A particle in a convex heptagon

The vertices are A(0, 0), B(2, 0), C(6, 1), D(10, 3), E(8, 4), F(2, 4) and G(0, 2). Bound the lowest eigenvalue λ of the continuum −∇² with hard walls.

Bounds are rounded outwards (lower ones down, upper ones up), and mean energies are rounded up. Gaps and errors come from the printed bounds.

Each side has a linear function d that vanishes on it, and a point's distance from it is d/|∇d|.

side | function | length | value at (3, 2) | length/distance
AB | d₁ = y | 2 | 2 | 1
BC | d₂ = 4y + 2 − x | √17 | 7 | 17/7
CD | d₃ = 2y + 4 − x | 2√5 | 5 | 2
DE | d₄ = 16 − x − 2y | √5 | 9 | 5/9
EF | d₅ = 4 − y | 6 | 2 | 3
FG | d₆ = x + 2 − y | 2√2 | 3 | 4/3
GA | d₇ = x | 2 | 3 | 2/3

The area is S = 27, the perimeter P = 23.660, and the last column adds up to Q = 10.984. As d₂ + 3d₅ + d₆ = 16, the inradius is R ≤ 16/(√17 + 3 + √2) ≤ 1.875. With j = 2.4048255… the first zero of J₀, the classical inequalities for convex regions give:

name | inequality | bound
Hersch | λ ≥ (π/2R)² | 0.7018
Makai | λ ≥ (πP/4S)² | 0.4736
Faber–Krahn | λ ≥ πj²/S | 0.6729
Pólya–Szegő | λ ≤ j²Q/2S | 1.177
Pólya | λ ≤ (πP/2S)² | 1.895

Next, |∇ψ|² = (1/5)(∂xψ + 2∂yψ)² + (1/5)(2∂xψ − ∂yψ)². The longest chords in these directions are 2×(1, 2) (between F and A) and (5/2)×(2, −1) (between F and (7, 3/2)). On a chord t×v, the squared derivative along v costs at least π²/t², so λ ≥ π²(1/20 + 4/125) ≥ 0.8093.

Barta's bound is the infimum of −∇²φ/φ for a positive φ. With φ = d₁^0.5 d₂^0.4 d₃^0.6 d₄^0.3 d₅^0.7 d₆^0.4 d₇^0.7 that ratio is

0.25/d₁² + 4.08/d₂² + 1.2/d₃² + 1.05/d₄² + 0.21/d₅² + 0.48/d₆² + 0.21/d₇² − 1.6/(d₁d₂) − 1.2/(d₁d₃) + 0.6/(d₁d₄) + 0.7/(d₁d₅) + 0.4/(d₁d₆) − 4.32/(d₂d₃) + 1.68/(d₂d₄) + 2.24/(d₂d₅) + 1.6/(d₂d₆) + 0.56/(d₂d₇) + 1.08/(d₃d₄) + 1.68/(d₃d₅) + 1.44/(d₃d₆) + 0.84/(d₃d₇) − 0.84/(d₄d₅) − 0.24/(d₄d₆) + 0.42/(d₄d₇) − 0.56/(d₅d₆) − 0.56/(d₆d₇).

Exact Bernstein coefficients on 27 triangles show it to be at least 0.686. At (3.2, 1.8), where d = (1.8, 6, 4.4, 9.2, 2.2, 3.4, 3.2), it is 0.6880. This bound is below Hersch's.

Crouzeix–Raviart elements prove λ₂ ≥ 1.62, so Temple's bound is mean − variance/(1.62 − mean). The trial states are d₁d₂d₃d₄d₅d₆d₇ times a polynomial. The mean energy and variance below belong to the polynomial that is best for Temple, and Rayleigh's upper bound has its own.

degree | terms | mean | variance | Temple | Rayleigh | gap/Rayleigh | time
0 | 1 | 1.258 | 1.12 | no bound | 1.258 | – | 8 ms
1 | 3 | 1.167 | 0.883 | no bound | 1.141 | – | 10 ms
2 | 6 | 1.122 | 0.780 | no bound | 1.078 | – | 10 ms
4 | 15 | 1.099 | 0.629 | no bound | 1.039 | – | 10 ms
6 | 28 | 1.084 | 0.4745 | 0.198 | 1.029 | 81% | 20 ms
8 | 45 | 1.079 | 0.3322 | 0.464 | 1.0259 | 55% | 40 ms

Lehmann–Goerisch with 976 quintic finite-element functions gives 1.023359 ≤ λ ≤ 1.023364. Measured from the latter, Temple's error at degree 8 is about 220 times Rayleigh's. At C, with 167.5°, ψ grows as r^1.07, but these polynomials as r².